Order of two Bloch levels at Z in a tetragonal lattice with space group P4/mnc

A particle in the infinite continuum has H = −∇² + V, with

V = −0.5 C₁ − 0.2 C₂ − 0.5 C₃
C₁ = cos x cos z + cos y cos z
C₂ = sin 2x sin y − sin x sin 2y
C₃ = cos 2x cos y cos z + cos x cos 2y cos z

The coordinates are the phases bᵢ·r of the cell's reciprocal basis, so ∇² = ∂x² + ∂y² + 1.5∂z², with energies in units of ħ²b₁²/2m. Reciprocal vectors G = (h, j, l) have integer entries, and |G|² = h² + j² + 1.5l².

At Bloch vector k = (0, 0, 1/2), sector A is odd under (x, y, z) → (−x, −y, −z) and (−y, x, −z). Sector B is even under (x, y, −z), and odd under (−y, x, z). Bound their lowest levels, E_A and E_B, and Δ = E_B − E_A.

Bounds and percentage ranges are rounded outwards (lower limits down, upper ones up), and each term in a sum's upper bound is rounded up. Percentages, and bounds on Δ for this V, come from the printed numbers.

Term by term V ≥ −(0.5×2 + 0.2×2 + 0.5×2) = −2.4, and subdividing the cell proves V ≥ v = −2.01.

Sector A has symmetrized waves of kinetic energy 0.375, 1.375, 2.375, …, of which seven are needed.

function | kinetic energy t | mean square
f₁ = sin(z/2) | 0.375 | 1/2
f₂ = cos x sin(z/2) + cos y sin(z/2) | 1.375 | 1/2
f₃ = cos x sin(3z/2) + cos y sin(3z/2) | 4.375 | 1/2
f₄ = cos(2x + y) sin(z/2) + cos(x − 2y) sin(z/2) | 5.375 | 1/2
f₅ = cos(2x − y) sin(z/2) + cos(x + 2y) sin(z/2) | 5.375 | 1/2
f₆ = cos(2x + y) sin(3z/2) + cos(x − 2y) sin(3z/2) | 8.375 | 1/2
f₇ = cos(2x − y) sin(3z/2) + cos(x + 2y) sin(3z/2) | 8.375 | 1/2

C₁f₁ = −(1/2) f₂ + (1/2) f₃
C₂f₁ = −(1/2) f₄ + (1/2) f₅
C₃f₁ = −(1/4) f₄ − (1/4) f₅ + (1/4) f₆ + (1/4) f₇
Vf₁ = 0.25 f₂ − 0.25 f₃ + 0.225 f₄ + 0.025 f₅ − 0.125 f₆ − 0.125 f₇

So f₁ has energy θ = 0.375, and squared couplings (after normalization) w₂ = 0.25² = 0.0625, w₃ = 0.25² = 0.0625, w₄ = 0.225² = 0.050625, w₅ = 0.025² = 0.000625, w₆ = 0.125² = 0.015625 and w₇ = 0.125² = 0.015625. W = V − v is nonnegative with mean 2.01 in f₁, so Cauchy–Schwarz gives W ≥ |Wf₁⟩⟨Wf₁|/⟨f₁, Wf₁⟩ (Aronszajn). This rank-one term lifts the lowest level of −∇² + v from −1.635 to at least E, for any E between that and the next level, −0.635, at which Σ w/(t + v − E) ≤ 2.01²/(E + 1.635) − 2.01. At E = −0.67 the left side is 0.0625/0.035 + 0.0625/3.035 + 0.05125/4.035 + 0.03125/7.035 ≤ 1.786 + 0.021 + 0.013 + 0.005 = 1.825 and the right is at least 2.176, so E_A ≥ −0.67. V averages 0 in f₂, so f₁ + u f₂ has energy (0.375 + 0.5 u + 1.375 u²)/(1 + u²), and u = −0.24 gives E_A ≤ 0.32.

Sector B starts at t = 1.375, 2.375, 4.375, …, of which nine are needed.

function | t | mean square
g₁ = cos x cos(z/2) − cos y cos(z/2) | 1.375 | 1/2
g₂ = sin x sin y cos(z/2) | 2.375 | 1/8
g₃ = cos 2x cos(z/2) − cos 2y cos(z/2) | 4.375 | 1/2
g₄ = cos 2x cos(3z/2) − cos 2y cos(3z/2) | 7.375 | 1/2
g₅ = sin 2x sin 2y cos(z/2) | 8.375 | 1/8
g₆ = cos(3x + y) cos(z/2) − cos(x − 3y) cos(z/2) | 10.375 | 1/2
g₇ = cos(3x − y) cos(z/2) − cos(x + 3y) cos(z/2) | 10.375 | 1/2
g₈ = cos(3x + y) cos(3z/2) − cos(x − 3y) cos(3z/2) | 13.375 | 1/2
g₉ = cos(3x − y) cos(3z/2) − cos(x + 3y) cos(3z/2) | 13.375 | 1/2

C₁g₁ = (1/4) g₃ + (1/4) g₄
C₂g₁ = g₂ − g₅ − (1/4) g₆ + (1/4) g₇
C₃g₁ = −(1/4) g₃ − (1/4) g₄ + (1/8) g₆ + (1/8) g₇ + (1/8) g₈ + (1/8) g₉
Vg₁ = −0.2 g₂ + 0.2 g₅ − 0.0125 g₆ − 0.1125 g₇ − 0.0625 g₈ − 0.0625 g₉

Here θ = 1.375, and w₂ = 0.2²/4 = 0.01, w₅ = 0.2²/4 = 0.01, w₆ = 0.0125² = 1/6400, w₇ = 0.1125² = 81/6400, w₈ = 0.0625² = 1/256 and w₉ = 0.0625² = 1/256. Now W has mean 2.01, and E = 0.36 lies between −0.635 and 0.365. The sum is 0.01/0.005 + 0.01/6.005 + 0.0128125/8.005 + 0.0078125/11.005 ≤ 2.000 + 0.002 + 0.002 + 0.001 = 2.005, against 2.01²/0.995 − 2.01 ≥ 2.05, so E_B ≥ 0.36. V averages 0 in g₂, so g₁ + u g₂ has energy (1.375 − 0.1 u + 0.59375 u²)/(1 + 0.25 u²), and u = 0.2 gives E_B ≤ 1.37.

So far 0.04 ≤ Δ ≤ 2.04, which already puts A lower. Now let P project on a sector's n functions of least kinetic energy, listed above or not. Ritz's upper bound ignores the rest. Schur's lower bound keeps the couplings to them, but lowers V to −2.01 among them. Aronszajn's lowers W = V + 2.01 ≥ 0 to WP(PWP)⁻¹PW, and also bounds the second level, which Temple's inequality needs.

sector | n | Ritz (upper) | Schur | Aronszajn | Temple | (upper − best lower)/splitting | time
A | 1 | 0.38 | −0.70 | −0.67 | no bound | 96% | 4 ms
A | 3 | 0.313 | 0.246 | 0.251 | 0.080 | 5.7% | 4 ms
A | 9 | 0.2798 | 0.2713 | 0.2716 | 0.2248 | 0.75% | 5 ms
A | 20 | 0.27343 | 0.27318 | 0.27319 | 0.27040 | 0.022% | 6 ms
A | 46 | 0.2732189 | 0.2732152 | 0.2732152 | 0.2731365 | 0.00034% | 10 ms
B | 1 | 1.38 | 0.35 | 0.36 | −6.38 | 94% | 4 ms
B | 4 | 1.3651 | 1.3604 | 1.3604 | 1.3343 | 0.43% | 4 ms
B | 11 | 1.3637 | 1.3610 | 1.3610 | 1.3430 | 0.25% | 5 ms
B | 25 | 1.3615736 | 1.3615660 | 1.3615660 | 1.3614677 | 0.00070% | 7 ms

Hence 1.0883471 ≤ Δ ≤ 1.0883584, and A is lower. Among all the levels at this k (uncertified), E_A is shared by bands 1 and 2 and E_B is shared by bands 9 and 10.

First-order perturbation theory gives Δ = 1. Second order gives 0.375 − 0.0625/1 − 0.0625/4 − 0.05125/5 − 0.03125/8 ≈ 0.282719 for A, which is provably too high, by about 0.87% of |Δ|. For B it gives 1.375 − 0.01/1 − 0.01/7 − 0.0128125/9 − 0.0078125/12 ≈ 1.361497, which is provably too low, by 0.0063% to 0.0071% of |Δ|.

With λV in place of V, the two unrounded second-order sums predict Δ ≈ 1 + 0.07878 λ².

λ | predicted | certified Δ
−1 | 1.08 | [1.08, 1.09]
0.25 | 1.00 | [1.00, 1.01]
0.5 | 1.02 | [1.02, 1.03]
1 | 1.08 | [1.08, 1.09]
2 | 1.32 | [1.44, 1.45]
4 | 2.26 | [3.00, 3.01]